A particle in a convex octagon

The vertices are A(3, 0), B(8, 3), C(9, 5), D(7, 8), E(6, 8), F(2, 7), G(0, 3) and H(0, 2). Bound the lowest eigenvalue λ of the continuum −∇² with hard walls.

Bounds are rounded outwards (lower ones down, upper ones up), and mean energies are rounded up. Gaps and errors come from the printed bounds.

Each side has a linear function d that vanishes on it, and a point's distance from it is d/|∇d|.

side | function | length | value at (4, 4) | length/distance
AB | d₁ = 5y + 9 − 3x | √34 | 17 | 2
BC | d₂ = y + 13 − 2x | √5 | 9 | 5/9
CD | d₃ = 37 − 3x − 2y | √13 | 17 | 13/17
DE | d₄ = 8 − y | 1 | 4 | 1/4
EF | d₅ = x + 26 − 4y | √17 | 14 | 17/14
FG | d₆ = 2x + 3 − y | 2√5 | 7 | 10/7
GH | d₇ = x | 1 | 4 | 1/4
HA | d₈ = 2x + 3y − 6 | √13 | 14 | 13/14

The area is S = 46.5, the perimeter P = 25.8734, and the last column adds up to Q = 7.3917. As d₁ + d₅ + d₆ = 38, the inradius is R ≤ 38/(√34 + √17 + √5) ≤ 3.118. With j = 2.4048255… the first zero of J₀, the classical inequalities for convex regions give:

name | inequality | bound
Hersch | λ ≥ (π/2R)² | 0.2537
Makai | λ ≥ (πP/4S)² | 0.1909
Faber–Krahn | λ ≥ πj²/S | 0.3907
Pólya–Szegő | λ ≤ j²Q/2S | 0.4597
Pólya | λ ≤ (πP/2S)² | 0.7640

Next, |∇ψ|² = (3/16)(∂xψ − 2∂yψ)² + (1/4)(∂xψ)² + (1/16)(3∂xψ + 2∂yψ)². The longest chords in these directions are (38/13)×(1, −2) (between F and (64/13, 15/13)), 8×(1, 0) (between G and B) and (33/13)×(3, 2) (between H and (99/13, 92/13)). On a chord t×v, the squared derivative along v costs at least π²/t², so λ ≥ π²(507/23104 + 1/256 + 169/17424) ≥ 0.3508.

Barta's bound is the infimum of −∇²φ/φ for a positive φ. With φ = d₁^0.7 d₂^0.3 d₃^0.9 d₄^0.1 d₅^0.5 d₆^0.7 d₇^0.3 d₈^0.7 that ratio is

7.14/d₁² + 1.05/d₂² + 1.17/d₃² + 0.09/d₄² + 4.25/d₅² + 1.05/d₆² + 0.21/d₇² + 2.73/d₈² − 4.62/(d₁d₂) + 1.26/(d₁d₃) + 0.7/(d₁d₄) + 16.1/(d₁d₅) + 10.78/(d₁d₆) + 1.26/(d₁d₇) − 8.82/(d₁d₈) − 2.16/(d₂d₃) + 0.06/(d₂d₄) + 1.8/(d₂d₅) + 2.1/(d₂d₆) + 0.36/(d₂d₇) + 0.42/(d₂d₈) − 0.36/(d₃d₄) − 4.5/(d₃d₅) + 5.04/(d₃d₆) + 1.62/(d₃d₇) + 15.12/(d₃d₈) − 0.4/(d₄d₅) − 0.14/(d₄d₆) + 0.42/(d₄d₈) − 4.2/(d₅d₆) − 0.3/(d₅d₇) + 7/(d₅d₈) − 0.84/(d₆d₇) − 0.98/(d₆d₈) − 0.84/(d₇d₈).

Exact Bernstein coefficients on 28 triangles show it to be at least 0.318. At (4.2, 4.5), where d = (18.9, 9.1, 15.4, 3.5, 12.2, 6.9, 4.2, 15.9), it is 0.3196. This bound is below Faber–Krahn's.

Crouzeix–Raviart elements prove λ₂ ≥ 0.873, so Temple's bound is mean − variance/(0.873 − mean). The trial states are d₁d₂d₃d₄d₅d₆d₇d₈ times a polynomial. The mean energy and variance below belong to the polynomial that is best for Temple, and Rayleigh's upper bound has its own.

degree | terms | mean | variance | Temple | Rayleigh | gap/Rayleigh | time
0 | 1 | 0.5064 | 0.1243 | 0.1673 | 0.5064 | 67% | 10 ms
1 | 3 | 0.5052 | 0.118433 | 0.1831 | 0.4784 | 62% | 10 ms
2 | 6 | 0.4779 | 0.0982 | 0.2293 | 0.4462 | 49% | 10 ms
4 | 15 | 0.4723 | 0.07586 | 0.2829 | 0.4334 | 35% | 20 ms
6 | 28 | 0.46773 | 0.05894 | 0.3222 | 0.4300 | 25% | 40 ms
8 | 45 | 0.4637 | 0.04753 | 0.3475 | 0.42888 | 19% | 70 ms

Lehmann–Goerisch with 1081 quintic finite-element functions gives 0.4279836 ≤ λ ≤ 0.4279844. Measured from the latter, Temple's error at degree 8 is about 90 times Rayleigh's. At E, with 166.0°, ψ grows as r^1.08, but these polynomials as r².